The best order of 8 unequal ions in a linear harmonic trap

8 classical particles move on the x axis: 4 of kind A (charge q = 1, trap energy 0.5x²), 3 of kind B (charge q = 1, trap energy x²) and 1 of kind C (charge q = 4, trap energy 2x²). A pair at distance r adds qq′/r. Find the order in the ground state, and enclose its energy E₀.

Bounds, including the cost of other orders, are rounded outwards (lower ones down, upper ones up), and the closest rival's energy down and its slack up. Percentages come from the printed bounds.

Clusters first. Write each trap energy as kx²/2. The k total 14, so Lagrange's identity bounds the trap energy below by Σ_pairs kk′r²/28, and each pair can be minimized alone.
pair | number | energy | best r | minimum
AA | 6 | (1/28)r² + 1/r | 2.41 | 0.6224
AB | 12 | (1/14)r² + 1/r | 1.913 | 0.7841
AC | 4 | (1/7)r² + 4/r | 2.41 | 2.4895
BB | 3 | (1/7)r² + 1/r | 1.518 | 0.9880
BC | 3 | (2/7)r² + 4/r | 1.913 | 3.1365
So E₀ ≥ 35.47. The sum of a triple's three such pair energies has the minimum (certified as below) AAA 2.083 (×4), ABA 2.293 (×18), ACA 5.935 (×6), ABB 2.754 (×12), ABC 6.688 (×12), BBB 3.307 (×1), BBC 7.834 (×3). Each pair lies in 6 triples, and dividing the total by 6 gives E₀ ≥ 37.55. The 70 clusters of 4, divided by 15, give 39.72. The 56 clusters of 5, divided by 20, give 41.60.

In a fixed order each pair energy is convex in x′ − x, so it lies above its tangent at trial positions, a constant force qq′/r². The particles then decouple. With G the net force on one from the others, minimizing kx²/2 − Gx gives E ≥ E_trial − Σ (kx − G)²/(2k) for that whole order. Take AAABBBCA at −2.88, −2.1, −1.44, −0.81, −0.26, 0.3, 1.32, 2.68. For each later particle, a row gives the distance, the pair energy and the force on that particle.
A₁ | 0.78, 1.28205, 1.644 | 1.44, 0.69444, 0.482 | 2.07, 0.48309, 0.233 | 2.62, 0.38168, 0.146 | 3.18, 0.31447, 0.099 | 4.2, 0.95238, 0.227 | 5.56, 0.17986, 0.032
A₂ | 0.66, 1.51515, 2.296 | 1.29, 0.77519, 0.601 | 1.84, 0.54348, 0.295 | 2.4, 0.41667, 0.174 | 3.42, 1.16959, 0.342 | 4.78, 0.20921, 0.044
A₃ | 0.63, 1.5873, 2.52 | 1.18, 0.84746, 0.718 | 1.74, 0.57471, 0.33 | 2.76, 1.44928, 0.525 | 4.12, 0.24272, 0.059
B₄ | 0.55, 1.81818, 3.306 | 1.11, 0.9009, 0.812 | 2.13, 1.87793, 0.882 | 3.49, 0.28653, 0.082
B₅ | 0.56, 1.78571, 3.189 | 1.58, 2.53165, 1.602 | 2.94, 0.34014, 0.116
B₆ | 1.02, 3.92157, 3.845 | 2.38, 0.42017, 0.177
C₇ | 1.36, 2.94118, 2.163
particle | G | kx | slack
A₁ | −2.863 | −2.88 | 0.00014
A₂ | −2.108 | −2.1 | 3.2×10⁻⁵
A₃ | −1.374 | −1.44 | 0.0022
B₄ | −1.728 | −1.62 | 0.0029
B₅ | −0.442 | −0.52 | 0.0015
B₆ | 0.582 | 0.6 | 8.1×10⁻⁵
C₇ | 5.26 | 5.28 | 5.0×10⁻⁵
A₈ | 2.673 | 2.68 | 2.5×10⁻⁵
The rows' pair energies sum to 4.28797 + 4.62929 + 4.70147 + 4.88354 + 4.6575 + 4.34174 + 2.94118, and the trap adds 15.27870. The minimum for AAABBBCA is therefore in [45.7144, 45.7214].

trial for AAABBBCA | lower | upper | gap/E₀
equal spacing 0.8 from −3.2, matched to the equilibrium | 25 | 49 | 52%
equilibrium rounded to 0.1 | 44.80 | 45.78 | 2.1%
equilibrium rounded to 0.01 | 45.7144 | 45.7214 | 0.015%
equilibrium rounded to 0.001 | 45.720932 | 45.721017 | 0.00019%
Measured from the final upper bound, the cluster bounds leave 22%, 18%, 13% and 9.0%.

The closest rival, AABBBCAA, taken at −2.73, −1.93, −1.21, −0.64, −0.08, 0.9, 2.05, 2.87, has the unbalanced forces −0.016, 0.064, −0.132, 0.093, 0.066, −0.102, 0.047, −0.021, so it can't go below its energy less its slack, 45.884 − 0.013 = 45.871. Certifying all 140 orders (up to reflection) at their equilibria, in interval arithmetic, took 0.3 s. The table has the lowest 14 and the highest two.
rank | order | spacings | E, at least
1 | AAABBBCA | 0.78, 0.66, 0.62, 0.55, 0.56, 1.02, 1.36 | 45.721010
2 | AABBBCAA | 0.80, 0.71, 0.58, 0.56, 0.97, 1.16, 0.82 | 45.883
3 | AABABBCA | 0.79, 0.69, 0.55, 0.55, 0.55, 1.01, 1.35 | 46.353
4 | AABBCBAA | 0.80, 0.72, 0.59, 0.95, 0.97, 0.74, 0.81 | 46.418
5 | AABBBACA | 0.80, 0.71, 0.57, 0.54, 0.56, 0.99, 1.34 | 46.548
6 | AAAABBBC | 0.76, 0.64, 0.59, 0.57, 0.54, 0.56, 1.08 | 46.580
7 | AABBABCA | 0.80, 0.70, 0.56, 0.53, 0.55, 1.01, 1.35 | 46.611
8 | AAABBBAC | 0.78, 0.66, 0.62, 0.54, 0.54, 0.58, 1.04 | 46.719
9 | AAABBCBA | 0.78, 0.66, 0.63, 0.57, 0.96, 1.01, 0.92 | 46.72
10 | AACBBABA | 0.81, 1.15, 0.97, 0.56, 0.58, 0.57, 0.86 | 46.84
11 | AAABABBC | 0.77, 0.65, 0.61, 0.53, 0.53, 0.56, 1.08 | 46.95
12 | AAABBABC | 0.77, 0.65, 0.62, 0.54, 0.53, 0.55, 1.07 | 47.00
13 | AAACBBBA | 0.78, 0.68, 1.05, 0.94, 0.57, 0.61, 0.89 | 47.03
14 | AAABCBBA | 0.78, 0.66, 0.65, 0.95, 0.94, 0.62, 0.90 | 47.14
139 | BACAAABB | 0.60, 1.01, 0.92, 0.53, 0.52, 0.51, 0.61 | 53.03
140 | BBAAAACB | 0.61, 0.50, 0.51, 0.51, 0.53, 0.93, 1.02 | 53.42
The first equilibrium's energy is at most 45.721011. So 45.721010 ≤ E₀ ≤ 45.721011, and the ground state is AAABBBCA. Any inequivalent order costs at least 0.16 more, about 0.35% of E₀.